When does a Dirac level dive? Critical couplings of the softened Coulomb field 1/(4 + √(r² + 16)) in two dimensions

In the continuum in two dimensions (ħ = c = 1, unit mass), the radial Dirac equations are G′ + κG/r = (1 + E − V)F and F′ − κF/r = (1 − E + V)G. Here V = −ζf, with f = 1/(4 + √(r² + 16)). For κ = −1/2, 1/2 and −3/2, bound the ζ at which the lowest level reaches the lower continuum, E = −1. Errors are relative to that ζ.

Bounds are rounded outwards (lower ones down, upper ones up). Errors come from the printed numbers.

At E = −1, eliminating F leaves the form ∫[(G′ + κG/r)²/(ζf) + (2 − ζf)G²] dr, which is positive until the level dives. Completing the square with any y(r) gives ζ ≥ inf L, where L = (2 + y′ − 2κy/r)/((1 + y²)f). Setting the form to zero for a trial G, with averages in G², gives ζ ≤ (1 + √(1 + PK))/P, with P = ⟨f⟩ and K = ⟨(G′/G + κ/r)²/f⟩. From a simple start, and with coefficients from convex optimization, each step adds the term that does best and can be rounded and proved in interval arithmetic, with near ties going to the shorter formula. A few of the others, picked by rank, are compared with it, using unrounded and uncertified optima. The tables give L at a few radii, the lower bound's error, and the time to round and prove it. Errors are measured from the middle of a validated node count's interval.

Take κ = −1/2.
1. With y = 0.2, L = (2 + 0.2/r)/(1.04f) ≥ 16.96, tightest at r ≈ 1.5.
2. Adding r/√(25 + r²) removes 91% of the error. That gain would be 98% as large with ln(1 + 0.2r) and 28% with r/(0.5 + r). The constant drops out. With y = 0.6r/√(25 + r²), y′ + y/r = 0.6(50 + r²)/(25 + r²)^(3/2) and L ≥ 17.816, tightest at r ≈ 2.1.
3. Adding r/(25 + r²) removes 90% of the error. That gain would be 58% as large with r/√(4 + r²) and 2.9% with r/√(0.01 + r²). With y = r/√(25 + r²) − 2.049r/(25 + r²), y′ + y/r = (50 + r²)/(25 + r²)^(3/2) − 102.45/(25 + r²)² and L ≥ 17.8886, tightest at r ≈ 0 and 2.9.
4. Adding r/√(4 + r²) removes 59% of the error. That gain would be 92% as large with r/(4 + r²) and 31% with e^(−0.2r). With y = 1.05r/√(25 + r²) − 2.46r/(25 + r²) + 0.0141r/√(4 + r²), y′ + y/r = 1.05(50 + r²)/(25 + r²)^(3/2) − 123/(25 + r²)² + 0.0141(8 + r²)/(4 + r²)^(3/2) and L ≥ 17.8936, tightest at r ≈ 1.2 and 3.2.
A node count gives 17.89700 < ζ < 17.89701.
step | L(0.2) | L(0.82) | L(1.7) | L(2.9) | L(5) | error | time
1 | 23.09 | 17.44 | 16.99 | 17.79 | 20.41 | 5.2% | 10 ms
2 | 17.918 | 17.887 | 17.826 | 17.883 | 18.755 | 0.45% | 30 ms
3 | 17.8889 | 17.8925 | 17.8957 | 17.8886 | 18.037 | 0.047% | 90 ms
4 | 17.8981 | 17.8947 | 17.8947 | 17.8941 | 17.9754 | 0.019% | 0.2 s
G = √r e^(−0.5r) has P ≈ 0.116779 and K = ⟨0.5²/f⟩ ≈ 2.15576, so ζ ≤ 18.15 (1.4%). G = √r e^(−0.11r²) has P ≈ 0.117851 and K = ⟨(0.22r)²/f⟩ ≈ 1.97388, so ζ ≤ 17.9060 (0.050%).

Take κ = 1/2.
1. With y = −0.2, L = (2 + 0.2/r)/(1.04f) ≥ 16.9, tightest at r ≈ 1.5.
2. Adding 1/√r removes 94% of the error. That gain would be 97% as large with r/(1 + r). With y = 0.97 − 1.654/√r, y′ − y/r = −0.97/r + 2.481/r^(3/2) and L ≥ 19.38, tightest at r ≈ 0.81 and 2.9.
3. Adding 1/(0.5 + r) removes 70% of the error. That gain would be 99% as large with e^(−r). With y = 1.7 − 4.37/√r + 2.973/(0.5 + r), y′ − y/r = −1.7/r + 6.555/r^(3/2) − 5.946(1 + 4r)/(r(1 + 2r)²) and L ≥ 19.496, tightest at r ≈ 1.4 and 3.5.
A node count gives 19.5467 < ζ < 19.5468.
step | L(0.5) | L(1.4) | L(2.5) | L(3.8) | L(6) | error | time
1 | 18.5 | 17.0 | 17.4 | 18.8 | 21.9 | 14% | 10 ms
2 | 19.77 | 19.53 | 19.41 | 19.50 | 20.70 | 0.85% | 80 ms
3 | 20.183 | 19.498 | 19.523 | 19.500 | 19.837 | 0.26% | 0.1 s
G = r^(3/2) e^(−0.69r) has P ≈ 0.111320 and K = ⟨(2/r − 0.69)²/f⟩ ≈ 3.90992, so ζ ≤ 19.75 (1.0%). G = r^(3/2) e^(−0.12r²) has P ≈ 0.112786 and K = ⟨(2/r − 0.24r)²/f⟩ ≈ 4.05038, so ζ ≤ 19.568 (0.11%).

Take κ = −3/2.
1. With y = 0.3, L = (2 + 0.9/r)/(1.09f) ≥ 18.87, tightest at r ≈ 2.5.
2. Adding r/√(100 + r²) removes 99% of the error. That gain would be 96% as large with e^(−0.1r). With y = 0.006 + 1.125r/√(100 + r²), y′ + 3y/r = 0.018/r + 1.125(400 + 3r²)/(100 + r²)^(3/2) and L ≥ 19.7099, tightest at r ≈ 1.9 and 4.6.
3. Adding r e^(−2r) removes 67% of the error. That gain would be 92% as large with e^(−0.1r). With y = 0.007 + 1.1206r/√(100 + r²) − 0.0228r e^(−2r), y′ + 3y/r = 0.021/r + 1.1206(400 + 3r²)/(100 + r²)^(3/2) + 0.0456(r − 2)e^(−2r) and L ≥ 19.7147, tightest at r ≈ 2.1 and 4.2.
A node count gives 19.71704 < ζ < 19.71705.
step | L(0.8) | L(1.7) | L(2.6) | L(3.9) | L(6) | error | time
1 | 23.16 | 19.37 | 18.88 | 19.62 | 22.11 | 4.3% | 10 ms
2 | 19.7773 | 19.7116 | 19.7140 | 19.7127 | 19.7434 | 0.036% | 50 ms
3 | 19.7161 | 19.7158 | 19.7156 | 19.7152 | 19.7575 | 0.012% | 0.1 s
G = r^(3/2) e^(−0.69r) has P ≈ 0.111320 and K = ⟨0.69²/f⟩ ≈ 4.31561, so ζ ≤ 19.92 (1.0%). G = r^(3/2) e^(−0.12r²) has P ≈ 0.112786 and K = ⟨(0.24r)²/f⟩ ≈ 4.46355, so ζ ≤ 19.738 (0.11%).

The local and trial bounds alone prove that κ = −1/2 dives before κ = 1/2, and prove that κ = 1/2 dives before κ = −3/2.